Bounds at every coupling for a quadratic-plus-quartic potential in three dimensions

A particle in three dimensions has H = −∇² + V with V = −4r² + gr⁴ (ħ²/2m = 1). E₀ is its lowest energy. Enclose E₀ for every g > 0 between two values of a single function.

Bounds are rounded outwards (lower ones down, upper ones up). Percentage gaps come from the rounded numbers as printed.

The ground state has no node, so work among radial states. Here ∇²ψ = ψ″ + 2ψ′/r, with weight r².

With s = √⟨r²⟩, the uncertainty principle puts the kinetic energy at or above 9/(4s²), and ⟨r⁴⟩ ≥ s⁴. So E₀ ≥ ε(g), the minimum of Φ(s) = gs⁴ − 4s² + 9/(4s²). Setting Φ′ = 0 gives
  g = 2/s² + 9/(8s⁶) and ε = 27/(8s²) − 2s²
which is the global minimum, as Φ(t) − ε = (t² − s²)²[9/(4s⁴) + gt²]/t².

The state ψ = e^(−ar²/2) with a = 3/(2s²) saturates the first inequality, but has ⟨r⁴⟩ = 15/(4a²) = 5s⁴/3. So ε(g) ≤ E₀ ≤ ε(5g/3), and as g → ∞ the ratio of the bounds tends to (5/3)^(1/3) ≈ 1.19. At g = 1/10, 1 and 10, Φ is least near s = 4.475, 1.492 and 0.7480, and at 5/3 times those couplings near 3.471, 1.225 and 0.6718.

At three couplings, the last bounds on E₀ and their gap as a share of the kinetic energy are
g | lower | upper | numerical (uncertified) | kinetic energy (uncertified) | gap
1/10 | −39.9 | −23.8 | −37.2 | 1.39 | 1158%
1 | −2.94 | −0.75 | −1.25 | 1.57 | 139%
10 | 4.91 | 6.58 | 6.41 | 4.90 | 34%